Rydberg blockade on a gyroelongated square cupola, at detuning Δ = 0.5

Among 20 atoms, the blockaded pairs are the path 1–2–…–16, 1–8, 1–9, 1–10, 1–17, 2–10, 2–11, 2–17, 3–11, 3–12, 3–18, 4–12, 4–13, 4–18, 5–13, 5–14, 5–19, 6–14, 6–15, 6–19, 7–15, 7–16, 7–20, 8–16, 8–20, 9–16, 17–18, 17–20, 18–19, 19–20. No such pair may be doubly excited. In units of half the Rabi frequency, H = −Σ σˣᵢ − Δk on the allowed configurations, where k counts excited atoms and Δ = 0.5. Bound the lowest energy E₀.

Bounds, including those on Hψ/ψ, ⟨k⟩ and the cliques' levels, are rounded outwards (lower ones down, upper ones up). Widths come from the printed bounds.

Keeping the blockade only inside the cliques {1,2,10}, {3,11,12}, {4,18}, {5,13,14}, {6,7,15}, {8,9,16}, {17,20}, {19} enlarges the space, which can only lower the energy. Each clique is then a superatom whose drive grows as √size, with lowest level −(0.5 + √(0.25 + 4×3))/2 = −2, −(0.5 + √(0.25 + 4×2))/2 > −1.687 and −(0.5 + √(0.25 + 4×1))/2 > −1.281, so E₀ ≥ −5×2 − 2×1.687 − 1.281 = −14.655.

Off-diagonal elements are ≤ 0, so E₀ ≥ min Hψ/ψ for any ψ > 0 (Barta). The N(k) configurations with k excitations leave at most F(k) atoms free to be excited. Take ψ = 0.68ᵏ. Then Hψ/ψ (last column) is lowest for an excited set that leaves the most free:
k | N | such a set | its free atoms | F | −k/0.68 − 0.5k − 0.68F ≥
0 | 1 | {} | {1…20} | 20 | −13.6
1 | 20 | {9} | {2…7,11…15,17,18,19,20} | 15 | −12.18
2 | 146 | {10,17} | {3…8,12…16,19} | 12 | −12.11
3 | 480 | {1,16,20} | {3,4,5,6,11,12,13,14,18} | 9 | −12.04
4 | 716 | {1,6,16,20} | {3,4,11,12,13,18} | 6 | −11.97
5 | 440 | {1,11,16,18,20} | {5,6,13,14} | 4 | −12.58
6 | 92 | {1,6,11,13,16,18} | {20} | 1 | −12.51
7 | 4 | {1,6,11,13,16,18,20} | {} | 0 | −13.8
So this ψ gives E₀ ≥ −13.80. From above, ψ = 0.6ᵏ weights the rows by N×0.36ᵏ ≈ 1, 7.20, 18.9, 22.4, 12.0, 2.66, 0.200, 0.00313. The unrounded weights give ⟨k⟩ ≥ 2.714, so E₀ ≤ −(0.5 + 2/0.6)⟨k⟩ ≤ −10.40.

Now let ψ be any function of k. Barta gives E₀ ≥ −12.17 if every ratio r(k) = ψ(k+1)/ψ(k) has F(k)r(k) ≤ 12.17 − 0.5k − k/r(k−1). Rounding each down:
  r(0) = 12.17/20 → 0.608
  r(1) = (12.17 − 0.5 − 1/0.608)/15 → 0.668
  r(2) = (12.17 − 1 − 2/0.668)/12 → 0.681
  r(3) = (12.17 − 1.5 − 3/0.681)/9 → 0.696
  r(4) = (12.17 − 2 − 4/0.696)/6 → 0.737
  r(5) = (12.17 − 2.5 − 5/0.737)/4 → 0.721
  r(6) = (12.17 − 3 − 6/0.721)/1 → 0.848
and finally 12.17 − 3.5 − 7/0.848 ≈ 0.42 ≥ 0. This is a tridiagonal eigenproblem with squared off-diagonals (k+1)F(k) = 20, 30, 36, 36, 30, 24, 7. Rayleigh's upper bound replaces F(k) by its mean (k+1)N(k+1)/N(k), giving 20, 2²×146/20 ≈ 29.2, 3²×480/146 ≈ 29.6, 4²×716/480 ≈ 23.9, 5²×440/716 ≈ 15.4, 6²×92/440 ≈ 7.53, 7²×4/92 ≈ 2.13.

Or each excited atom brings its own factor:
atoms | neighbours | factor | true occupation ≈
9, 11, 13, 15 | 9: {1,8,10,16} | 0.82 | 0.16
10, 12, 14, 16 | 10: {1,2,9,11} | 0.58 | 0.17
17, 18, 19, 20 | 17: {1,2,18,20} | 0.82 | 0.21
1…8 | 1: {2,8,9,10,17} | 0.58 | 0.10
Of the 1899 configurations, none is worse than the first of these three:
  {4,7,9,11,14,17,19} excited, none free: −3.5 − 3/0.58 − 4/0.82 ≥ −13.551
  none excited, all free: −12×0.58 − 8×0.82 ≥ −13.520
  {3,8,10,13,17,19} excited, {15} free: −3 − 3/0.58 − 3/0.82 − 0.82 ≥ −12.651
So E₀ ≥ −13.551, against −13.80 with one factor.

Barta's and Rayleigh's bounds, each optimized separately, with parameters counted after symmetry and widths relative to the 7.1064 that driving provably gains below −3.5:
  ψ(k), from the two tridiagonal eigenvalues (7 parameters): [−12.1658, −10.4415], 24%
  a factor per excited atom (4 parameters): [−13.5375, −10.4740], 43%
  × a function of k (10 parameters): [−11.9791, −10.5036], 21%
  × a factor per free atom (14 parameters): [−11.0377, −10.5923], 6.3%
  × second-neighbour pair factors (22 parameters): [−10.8862, −10.5967], 4.1%
  eigenvector (all 1899 configurations): [−10.6065, −10.6064]

Eigenvectors also give E₀ ≥ −9.902 at Δ = 0.25 and −11.3879 at 0.75. By concavity in Δ, the ground state's ⟨k⟩ lies between 4(10.6064 − 9.902) = 2.8176 and 4(11.3879 − 10.6064) = 3.126.